Raising a lower bound with dressed operators: 3 electrons in 5 orbitals of LiBe at 2.16 Å

LiBe, with its nuclei 2.16 Å apart along z. We keep 3 electrons in 5 atom-centred combinations of ROHF/cc-pVDZ orbitals of the doublet, and freeze the other 4. They are 1 = s(Li), 2 = s(Be), 3 = sp(Be), 4 = px(Be), 5 = py(Be).

Let a_p and b_p remove an up and a down electron from orbital p, and E_pq = a_p†a_q + b_p†b_q. Then H = Σ h_pq E_pq + ½ Σ (pq|rs) (E_pq E_rs − δ_qr E_ps) is defined by these rounded integrals, with h_pq = h_qp and (pq|rs) = (qp|rs) = (rs|pq). Any others are set to zero. That can drop small repulsion integrals, apart from their mean field, which we add to h. With that and the rounding, this H is only a model of the active space. Energies are in millihartree.
h11 = −529, h22 = −852, h33 = −694, h44 = −721, h55 = −721, h12 = −180, h13 = 13, h23 = −27
(11|11) = 223, (11|22) = 235, (11|33) = 184, (11|44) = 206, (11|55) = 206, (22|22) = 468, (22|33) = 295, (22|44) = 378, (22|55) = 378, (33|33) = 336, (33|44) = 309, (33|55) = 309, (44|44) = 385, (44|55) = 343, (55|55) = 385
(12|12) = 6, (13|13) = 19, (14|14) = 6, (15|15) = 6, (23|23) = 22, (24|24) = 66, (25|25) = 66, (34|34) = 28, (35|35) = 28, (45|45) = 21
(11|12) = 13, (11|13) = −24, (11|23) = −13, (22|12) = 15, (22|13) = −5, (22|23) = −27, (33|12) = 11, (33|13) = 29, (33|23) = 23, (44|12) = 12, (44|13) = 14, (44|23) = 11, (55|12) = 12, (55|13) = 14, (55|23) = 11
(12|13) = −3, (12|23) = −2, (13|23) = 12, (14|24) = 11, (14|34) = 7, (15|25) = 11, (15|35) = 7, (24|34) = 23, (25|35) = 23

E₀ is the lowest energy of this finite-basis H for 3 electrons with total spin 1/2. ⟨H⟩ is linear in the moments γ_pq = ⟨E_pq⟩ and Γ(pq|rs) = ⟨E_pq E_rs⟩ − δ_qr γ_ps, the spin-free one- and two-electron reduced density matrices (RDMs). As H is real, we can take the state to be real, with γ_pq = γ_qp and Γ(pq|rs) = Γ(rs|pq) = Γ(qp|sr). Minimizing ⟨H⟩ over all values of the moments that meet a chosen set of necessary conditions is a semidefinite program, and gives a lower bound (the variational 2-RDM method, or bootstrap).

Our operators are the excitations E_pq, the triplet excitations M_pq = √6 b_p†a_q, the singlet pairs S_pq = b_q a_p + b_p a_q, the triplet pairs T_pq = √6 a_q a_p, the hole pairs S† and T†, and c_p = √2 a_p and c†. The square roots only clear fractions. Averaging a state over all directions of its spin leaves γ and Γ unchanged, so we always do so, for trial states too. Then γ and Γ determine the averages of our operators' products. Normal ordering gives
⟨M_pq†M_rs⟩ = 3δ_pr γ_qs − Γ(qp|rs) − 2Γ(qs|rp)
⟨S_pq†S_rs⟩ = Γ(pr|qs) + Γ(ps|qr)
⟨T_pq†T_rs⟩ = Γ(pr|qs) − Γ(ps|qr)

The N-representability conditions that we impose are:
- Sum rules, two for the number of electrons and one for the total spin: Σ γ_pp = 3, Σ_r Γ(pq|rr) = 2γ_pq and Σ Γ(pq|qp) = 0.
- Box bounds: 0 ≤ γ_pp ≤ 2, 0 ≤ Γ(pp|qq) ≤ 4, and any other γ is within ±1 and Γ within ±2.
- ⟨A†A⟩ ≥ 0 for each single operator A above.
- The square O†O has ⟨O†O⟩ ≥ 0 for every real combination O of the operators in a chosen basis, so that their moment matrix ⟨A†B⟩ is positive semidefinite. It has a block for each type of operator, and the constant 1 counts as type E. Complete blocks give the P (S, T), Q (S†, T†) and G (E, M) conditions.

This H is small enough to diagonalize, so we do that first. To make a trial state, we take the main kets of the exact lowest state, and optimize and round their amplitudes. This trial state, which we don't normalize, gives an upper bound. In its kets, pq creates the singlet pair a_p†b_q† + a_q†b_p†, pp creates a_p†b_p†, and a lone p creates a_p†.
ψ = 50|22 3⟩ + 42|12 3⟩ + 29|11 3⟩ − 14|22 1⟩ − 9|44 3⟩ − 9|55 3⟩ + 7|11 2⟩ + 7|44 1⟩ + 7|55 1⟩ − 6|33 2⟩ − 5|23 1⟩ + 5|44 2⟩ + 5|55 2⟩ − 4|33 1⟩
Its energy is U ≈ −1677.672, and its correlation energy, counted from the determinant of its most occupied natural orbitals, is 22. The orbitals hold 0.77, 1.20, 0.96, 0.04 and 0.04 electrons, each rounded separately. By the gap we mean U minus the lower bound, and by a gain or loss a rise or fall of the lower bound. We also solve with complete blocks beforehand, and use that bound and E₀ to judge our progress and decide when to stop.

We start with the operators that act only within orbitals {1, 2, 3, 4}:
Block E: all but E15, E25, E35, E45, E51, E52, E53, E54 and E55
Block M: all but M15, M25, M35, M45, M51, M52, M53, M54 and M55
Block S: all but S15, S25, S35, S45 and S55
Block S†: all but S15†, S25†, S35†, S45† and S55†
Block T: all but T15, T25, T35 and T45
Block T†: all but T15†, T25†, T35† and T45†
Block c: all but c5
Block c†: all but c5†
The bound is then −2243.

The solver's cost grows with the size of the moment matrix, so here we add dressed operators: fixed combinations of up to 7 terms, each of which takes only one row. To find candidates, we take the matrix that each block would have if it were complete, as 1 − θ times its value at the minimizer plus θ times its value in ψ. We search it for small submatrices with a negative eigenvalue, and round the lowest eigenvectors of the most promising. There are three ways to use each: imposing only its own square, adding it to the basis as one operator, so that it can mix with the others in its block, and adding each of its terms separately. Each way includes the one before. At each step we try each candidate as one operator, and keep the one that gains most. Afterwards we compare the three ways for the winner and a random sample of the others. Choices are made before rounding, and ties or very near ties are broken arbitrarily. Gains, losses and computed bounds follow from the rounded gaps, so a very small gain or loss shows as zero. Moments, matrix entries, weights and other diagnostics are each rounded from unrounded values, so they can disagree in the last digits, or show as zero when small. Numbers are computed in floating point unless they are called proved. Proved bounds are rounded outwards, and the windows between them come from the printed numbers, as do percentages. By the minimizer we mean the optimal moments, taken near their analytic centre if they aren't unique.

The dual solution is a certificate: it writes ⟨H⟩ as the bound plus nonnegative terms, such as weighted squares. A term's slack is its value in ψ, so the slacks add up to the gap and show where the bound, or ψ, falls short. In a tight certificate, an operator's square can therefore have a large weight only if the operator nearly annihilates ψ. A certificate's split into squares isn't unique, so squares that we quote in different places can come from different splits.

Step 1. The gap is 565. We try 19 candidates, and show 5.
Terms with most slack, taking at most one from each block: 66(2 + Γ(25|25)) has 123; 46(2 + Γ(25|53)) has 92; 46(2 + Γ(25|35)) has 88.
The off-diagonal moments that lower the minimizer's energy most, relative to ψ, are Γ(25|25) = −2 (−0.14 in ψ; coefficient 66 in ⟨H⟩, counting every term with this moment), Γ(25|53) = −2 (0.01 in ψ; coefficient 46 in ⟨H⟩) and Γ(25|35) = −2 (−0.08 in ψ; coefficient 46 in ⟨H⟩).
θ | O | ⟨O†O⟩ | in ψ | gain from its square | as one operator | as separate terms
0.7 | E15 + E25 + E35 + 0.8 E51 | −21 | 0.3 | 139 | 139 | 246
0 | M15 + M25 + M35 − M53 − 0.9 M51 − 0.7 M52 | −63 | 7.1 | 74 | 74 | 403
0 | S55 + 0.5 S44 + 0.4 S11 + 0.4 S13 + 0.4 S23 + 0.4 S33 | −17 | 0.1 | 120 | 391 | 391
0 | S55† + 0.6 S12† + 0.6 S23† + 0.6 S33† + 0.5 S11† + 0.5 S13† | −18 | 3.4 | 101 | 357 | 357
0.7 | S25† + 0.8 S15† + 0.6 S35† | −7.1 | 0.32 | 98 | 98 | 138
We keep S55 + 0.5 S44 + 0.4 S11 + 0.4 S13 + 0.4 S23 + 0.4 S33. To see why S55 and S23 go together, note that S55|55 1⟩ = −2 S23|12 3⟩. These kets have amplitudes 7 and 42 in ψ, so they cancel in S55 + 0.33 S23. Its square averages to 0.039 in ψ, against 0.078 for S55 alone.

Step 2. The gap is 174.4. We try 12 candidates, and show 6.
Slack in each block or other part of the certificate, leaving out any that rounds to zero: box bounds 164, single operators 1, E 3, M 1, S 4, S† 1.
Terms with most slack: 46(2 + Γ(25|53)) has 92; 22(2 + Γ(15|52)) has 44; 14(2 + Γ(15|53)) has 28.
Off the diagonal, the energy is lowered most by Γ(25|53) = −2 (0.01 in ψ; coefficient 46 in ⟨H⟩), Γ(15|52) = −2 (0.00 in ψ; coefficient 22 in ⟨H⟩) and Γ(15|53) = −2 (0.01 in ψ; coefficient 14 in ⟨H⟩).
The minimizer has Γ(15|53) = −2 (0.01 in ψ; coefficient 14 in ⟨H⟩), Γ(11|55) = 0.03, Γ(13|55) = 0.01, Γ(15|51) = −0.03, Γ(33|55) = 0 and Γ(35|53) = 0. For O = T15 − T35,
⟨O†O⟩ = [Γ(11|55) − Γ(15|51)] + [Γ(33|55) − Γ(35|53)] − 2[Γ(13|55) − Γ(15|53)] = 0.06 + 0.00 − 4.02 = −3.96, against 0.10 in ψ.
θ | O | ⟨O†O⟩ | in ψ | gain from its square | as one operator | as separate terms
0 | M55 − 0.5 M21 − 0.5 M23 − 0.4 M12 − 0.4 M13 − 0.4 M31 | −17 | 0.3 | 81.8 | 165.4 | 165.4
0.7 | M55 − 0.5 M21 − 0.5 M23 − 0.4 M12 − 0.4 M13 − 0.3 M31 | −16 | 0.2 | 87.4 | 165.4 | 165.4
0.7 | M55 − 0.7 M23 − 0.6 M13 | −10 | 0.1 | 63.1 | 165.4 | 165.4
0.7 | S25† + 0.8 S15† + 0.6 S35† | −7.2 | 0.32 | 99.3 | 99.3 | 143.1
0 | S25† + 0.9 S15† | −3.4 | 0.11 | 41.6 | 41.6 | 41.9
0 | T15 − T35 | −4.0 | 0.10 | 27.6 | 27.6 | 28.0
We keep M55 − 0.5 M21 − 0.5 M23 − 0.4 M12 − 0.4 M13 − 0.4 M31. The operator M13 + 1.3 M23 puts an electron into the bonding combination of s(Li) and s(Be), φ1 + 1.3φ2 (where φ_p is orbital p), which already holds 1.92 electrons. So its square averages to only 0.26 in ψ, against 1.9 for M13 alone.

If a square averages to −v at the minimizer, forcing it up to zero should raise the bound by about kv²/2, where k is its stiffness. A new operator often gains more than that, since it allows other squares too. One extra solve gives the stiffness of every square: 1/k = gᵀ(∇²Φ)⁻¹g, where g is the gradient of that average with respect to the independent moments, and Φ = −μ Σ log det is the interior-point solver's barrier, summed over the blocks and scalar inequalities, at the central path's point with μ = gap/200. These estimates can be a poor guide, so we leave them out at steps where box bounds account for much of the gap, and out of a step's table if that has an estimate far above the gap.

Step 3. The gap is 9.04. We try 18 candidates, and show 6.
Terms with most slack: the square of S55 + 0.33 S22 + 0.32 S44 + 0.21 S23 + … with weight 60 has 2.6; the square of E23 − 0.72 E11 + 0.69 E33 + 0.64 E13 + … with weight 35 has 2.3; the square of S12† + 0.87 S22† + 0.39 S11† + 0.32 S33† + … with weight 17 has 1.8.
Off the diagonal, the energy is lowered most by Γ(25|25) = −0.25 (−0.14 in ψ; coefficient 66 in ⟨H⟩), Γ(25|52) = −0.08 (0.00 in ψ; coefficient 66 in ⟨H⟩), γ23 = 0.21 (0.17 in ψ; coefficient −54 in ⟨H⟩) and Γ(12|33) = 0.80 (0.89 in ψ; coefficient 22 in ⟨H⟩).
The minimizer has Γ(12|55) = 0.110 (0.01 in ψ; coefficient 24 in ⟨H⟩), Γ(25|52) = −0.080 (0.00 in ψ; coefficient 66 in ⟨H⟩), Γ(11|55) = 0.063, Γ(15|51) = −0.035, Γ(15|52) = −0.066 and Γ(22|55) = 0.097. For O = S25 − 0.9 S15,
⟨O†O⟩ = [Γ(22|55) + Γ(25|52)] + 0.81[Γ(11|55) + Γ(15|51)] − 1.8[Γ(12|55) + Γ(15|52)] = 0.017 + 0.023 − 0.079 = −0.039, against 0.0002 in ψ.
θ | O | ⟨O†O⟩ | in ψ | k | kv²/2 | gain from its square | as one operator | as separate terms
0 | E25 + 0.7 E15 + 0.3 E52 | −0.12 | 0.029 | 200 | 1.4 | 1.70 | 1.70 | 1.77
0.7 | E25 + 0.8 E15 + 0.2 E52 | −0.11 | 0.011 | 220 | 1.3 | 1.54 | 1.54 | 1.77
0 | S25 − 0.9 S15 | −0.039 | 0.0002 | 460 | 0.35 | 0.69 | 0.69 | 0.69
0 | S12† + S22† + 0.4 S11† + 0.3 S33† + 0.3 S55† + 0.2 S23† + 0.2 S44† | −0.25 | 0.15 | 69 | 2.2 | 1.86 | 4.21 | 4.21
0 | S12† + 0.9 S22† + 0.4 S11† + 0.2 S55† + 0.1 S44† | −0.16 | 0.043 | 130 | 1.7 | 1.56 | 4.21 | 4.21
0.7 | T15 − 0.9 T25 | −0.076 | 0.0024 | 91 | 0.26 | 0.44 | 0.44 | 0.45
We keep S12† + S22† + 0.4 S11† + 0.3 S33† + 0.3 S55† + 0.2 S23† + 0.2 S44†. The operator S11† + 1.3 S12† puts an electron into the bonding combination of s(Li) and s(Be), φ1 + 1.3φ2, which already holds 1.92 electrons. So its square averages to only 0.21 in ψ, against 1.4 for S11† alone.

Step 4. The gap is 4.83. We try 8 candidates, and show 4.
Terms with most slack: the square of E23 + 0.67 E33 + 0.66 E13 − 0.59 E11 + … with weight 26 has 1.6; the square of S12† + 0.76 S22† + 0.45 S11† + 0.39 S23† + … with weight 33 has 0.9; the square of M11 + 0.93 M23 + 0.93 M22 + 0.87 M21 + … with weight 9.1 has 0.8.
The minimizer has Γ(12|55) = 0.046 (0.01 in ψ; coefficient 24 in ⟨H⟩), Γ(11|55) = 0.020, Γ(15|51) = −0.002, Γ(15|52) = −0.016, Γ(22|55) = 0.023 and Γ(25|52) = −0.010. For O = S25 − 0.9 S15,
⟨O†O⟩ = [Γ(22|55) + Γ(25|52)] + 0.81[Γ(11|55) + Γ(15|51)] − 1.8[Γ(12|55) + Γ(15|52)] = 0.013 + 0.015 − 0.054 = −0.026, against 0.0002 in ψ.
θ | O | ⟨O†O⟩ | in ψ | k | kv²/2 | gain from its square | as one operator | as separate terms
0 | E25 + 0.7 E15 + 0.7 E35 + 0.2 E52 + 0.1 E53 | −0.042 | 0.0074 | 470 | 0.41 | 0.88 | 0.88 | 1.04
0 | M25 + 0.8 M15 − 0.2 M52 − 0.1 M53 | −0.10 | 0.007 | 94 | 0.47 | 0.65 | 0.65 | 0.68
0 | S25 − 0.9 S15 | −0.026 | 0.0002 | 570 | 0.19 | 0.24 | 0.24 | 0.26
0 | T15 − 0.9 T25 | −0.063 | 0.0024 | 86 | 0.17 | 0.13 | 0.13 | 0.15
We keep E25 + 0.7 E15 + 0.7 E35 + 0.2 E52 + 0.1 E53. Since E35 takes an electron from the nearly empty py(Be), it nearly annihilates ψ, and its square averages to only 0.029 there.

Step 5. The gap is 3.95. We try 14 candidates, and show 6.
The minimizer has Γ(12|55) = 0.021 (0.009 in ψ; coefficient 24 in ⟨H⟩) and Γ(15|25) = −0.116 (−0.098 in ψ; coefficient 22 in ⟨H⟩). For A = M25, B = M15, C = M51 and D = M53,
⟨A†A⟩ = 3γ55 − 2Γ(22|55) − Γ(25|52) = 0.158
⟨A†B⟩ = −2Γ(12|55) − Γ(15|52) = −0.032, ⟨B†B⟩ = 3γ55 − 2Γ(11|55) − Γ(15|51) = 0.136
⟨A†C⟩ = −3Γ(15|25) = 0.348, ⟨B†C⟩ = −3Γ(15|15) = 0.203, ⟨C†C⟩ = 3γ11 − 2Γ(11|55) − Γ(15|51) = 2.26
⟨A†D⟩ = −3Γ(25|35) = 0.318, ⟨B†D⟩ = −3Γ(15|35) = 0.181, ⟨C†D⟩ = 3γ13 − 2Γ(13|55) − Γ(15|53) = −0.28, ⟨D†D⟩ = 3γ33 − 2Γ(33|55) − Γ(35|53) = 2.78
So O = A + 0.8B − 0.25C − 0.2D has ⟨O†O⟩ = −0.022, against 0.012 in ψ.
θ | O | ⟨O†O⟩ | in ψ | k | kv²/2 | gain from its square | as one operator | as separate terms
0 | E54 − 0.9 E45 | −0.0092 | 0.00039 | 1700 | 0.07 | 0.09 | 0.09 | 0.09
0.7 | E45 − E54 | −0.010 | 0 | 1300 | 0.07 | 0.07 | 0.07 | 0.09
0 | M25 + 0.9 M15 + 0.3 M35 − 0.2 M52 − 0.1 M53 | −0.028 | 0.0037 | 240 | 0.09 | 0.11 | 0.11 | 0.17
0 | M25 + 0.8 M15 − 0.25 M51 − 0.2 M53 | −0.022 | 0.012 | 220 | 0.05 | 0.06 | 0.06 | 0.06
0.7 | M25 + 0.8 M15 + 0.2 M35 − 0.2 M52 − 0.1 M53 | −0.027 | 0.0026 | 280 | 0.10 | 0.13 | 0.13 | 0.17
0.7 | M45 + M54 | −0.016 | 0 | 270 | 0.03 | 0.01 | 0.01 | 0.02
We keep M25 + 0.8 M15 + 0.2 M35 − 0.2 M52 − 0.1 M53. Since M35 takes an electron from the nearly empty py(Be), it nearly annihilates ψ, and its square averages to only 0.086 there.

With 5 dressed operators, the bound is −1681.49 and the gap is 3.82. We stop here, because the gap meets our target of 3.91. We did try 9 more candidates, which would have gained up to 0.15, but we leave them out. The operators' squares alone would leave a gap of 173.2, and their separate terms (13 new operators) would leave 3.75.
For comparison, a greedy search with up to 5 plain operators picks these, with the gap after each: S55 → 174.4; M55 → 9.04; S55† → 4.83; S15 and S25 → 4.57.

Completing every block, which gives all of P, Q and G, would leave a gap of 3.32. Adding the T1 and T2 conditions as well, ⟨O†O + OO†⟩ ≥ 0 for every cubic O, would leave 0.231.

The sum-of-squares certificate for the conditions that we chose, rounded to rational numbers and verified in exact arithmetic, proves E₀ ≥ −1681.49. These are some of its main squares:
weight | operator | slack
39 | S11 − 0.51 S22 − 0.34 S55 + 0.25 S23 + … | 0.05
23 | E23 + 0.77 E13 + 0.57 E33 − 0.37 E22 + … | 1.36
18 | M21 + 0.78 M11 − 0.67 M12 + 0.58 M55 + … | 0.28
11 | M22 + 0.77 M23 − 0.68 M55 + 0.67 M12 + … | 0.54
10 | S12 − 0.94 S22 + 0.32 S23 − 0.18 S33 + … | 0.04
6.1 | M11 − 0.75 M12 − 0.72 M55 + 0.43 M13 + … | 0.12
Note that S11|11 3⟩ = S22|22 3⟩. These kets have amplitudes 29 and 50 in ψ, so they cancel in S11 − 0.58 S22. Its square averages to 0.058 in ψ, against 0.45 for S11 alone.

With the trial state, we have proved −1681.49 ≤ E₀ ≤ −1677.67, a window of 3.82, or 17% of ψ's correlation energy. Our earlier diagonalization gave E₀ ≈ −1677.70, so the lower bound is off by 3.79 and the upper by 0.03.